Classical Heisenberg spins on the triangular bilayer, with J₁, J₁′ and J₂

The infinite triangular bilayer consists of the integer points (x, y, z) with z = 0 or 1, with metric R² = x² + xy + y² + z². Each site has a classical unit vector S in three dimensions, and H = Σ J Sᵢ·Sⱼ, counting each pair once, with couplings labelled by symmetry class.

class | R² | example | pairs per site
1 | 1 | (0,0,0) to (1,0,0), Δz = 0 | 3
1′ | 1 | (0,0,0) to (0,0,1), Δz = ±1 | 1/2
2 | 2 | (0,0,0) to (1,0,1) | 3

Bound the ground-state energy per site, E₀, for (J₁, J₁′, J₂) = (5, 2, 2), (−3, 1, −1), (3, −3, 2) and (4, −2, 1).

The Luttinger–Tisza method relaxes |S| = 1 on every site to ⟨|S|²⟩ = 1 on average. The energy is then a quadratic form in Fourier modes, so E₀ ≥ min λ(k), where λ is the lowest eigenvalue of Λ = ½ Σ J e^(ik·r), summed over the separations r from one sublattice to another. Here k·r = ux + vy, and the sublattices are those of (0,0,0) and (0,0,1). The nonzero upper entries are
Λ₁₁ = Λ₂₂ = J₁(cos u + cos(u−v) + cos v)
Λ₁₂ = (1/2)J₁′ + J₂(cos u + cos(u−v) + cos v)

Symmetric points of the zone, with some exact eigenvalues, are:
k₁ = (0°, 0°): (6J₁ − J₁′ − 6J₂)/2, (6J₁ + J₁′ + 6J₂)/2
k₂ = (180°, 0°): (J₁′ − 2J₁ − 2J₂)/2, (2J₂ − 2J₁ − J₁′)/2
k₃ = (−120°, 120°): (J₁′ − 3J₁ − 3J₂)/2, (3J₂ − 3J₁ − J₁′)/2

For (5, 2, 2), in terms of each class's mean C = ⟨Sᵢ·Sⱼ⟩, the energy per site is E = 15C₁ + C₁′ + 6C₂ ≥ −22. A squared sum of the spins a, b, c, … of a cluster is never negative, and averaging it over the cluster's symmetry images constrains these means. Brackets give the classes of its pairs.
On the equilateral triangle a (0,0,0), b (1,0,0), c (0,1,0) [all pairs in class 1], ⟨|a + b + c|²⟩ = 3 + 6C₁, so L₁ = 1 + 2C₁ ≥ 0.
On the tetrahedron a (0,0,0), b (1,0,0), c (0,1,0), d (0,0,1) [ab, ac, bc in class 1; ad in 1′; bd, cd in 2], ⟨|a + 2b + 2c + d|²⟩ = 10 + 16C₁ + 2C₁′ + 8C₂, so L₂ = 5 + 8C₁ + C₁′ + 4C₂ ≥ 0. So E + 19/2 = (3/2)L₁ + (3/2)L₂ + (1/2)(1 − C₁′) ≥ 0.
In floating point, λ = 8, −6, −19/2 at the symmetric points. The least found is −19/2, at k₃.
Coplanar spins at azimuth k·r + φ on the site at r (one φ for each sublattice), with k = (120°, −120°), φ = (0°, 0°), all at polar angle 90° (as whenever none is given), have C = (−1/2, 1, −1/2) and E = −19/2. So E₀ = −19/2. Relative to the size of the upper bound, the gaps were 132% (bonds) and 0 (squares). The lower bound used only ⟨|S|²⟩ = 1, so it holds for every mode. The uniform mode has eigenvalue 22, so at magnetization M, E ≥ −19/2 + (63/2)M², and a field h ≥ 63, which adds −hM, saturates the spins.

For (−3, 1, −1), E = −9C₁ + (1/2)C₁′ − 3C₂ ≥ −25/2.
On (0,0,0), (1,0,0), (0,0,1) [ab in 1; ac in 1′; bc in 2], ⟨|2b − a − c|²⟩ = 6 − 4C₁ + 2C₁′ − 4C₂, so L₃ = 3 − 2C₁ + C₁′ − 2C₂ ≥ 0. So E + 23/2 = (1/2)L₃ + 8(1 − C₁) + 2(1 − C₂) ≥ 0.
Here λ = −23/2, 3/2, 5/2 at the symmetric points. The least found is −23/2, at k₁.
Collinear spins with k = (0°, 0°), φ = (0°, 0°) have C = (1, 1, 1) and E = −23/2. So E₀ = −23/2. The gaps were 8.7% (bonds) and 0 (squares).

For (3, −3, 2), E = 9C₁ − (3/2)C₁′ + 6C₂ ≥ −33/2.
On (0,0,0), (0,1,0), (1,0,1) [ab in 1; ac, bc in 2], L₄ = ⟨|a + b + c|²⟩ = 3 + 2C₁ + 4C₂ ≥ 0. So E + 9 = 3L₁ + (3/2)L₄ + (3/2)(1 − C₁′) ≥ 0.
Here λ = 9/2, −13/2, −9 at the symmetric points. The least found is −9, at k₃.
Coplanar spins with k = (120°, −120°), φ = (0°, 0°) have C = (−1/2, 1, −1/2) and E = −9. So E₀ = −9. The gaps were 83% (bonds) and 0 (squares).

For (4, −2, 1), E = 12C₁ − C₁′ + 3C₂ ≥ −16. Better, E + 17/2 = (21/4)L₁ + (3/4)L₄ + (1 − C₁′) ≥ 0.
Here λ = 10, −6, −17/2 at the symmetric points. The least found is −17/2, at k₃.
Coplanar spins with k = (120°, −120°), φ = (0°, 0°) have C = (−1/2, 1, −1/2) and E = −17/2. So E₀ = −17/2. The gaps were 88% (bonds) and 0 (squares).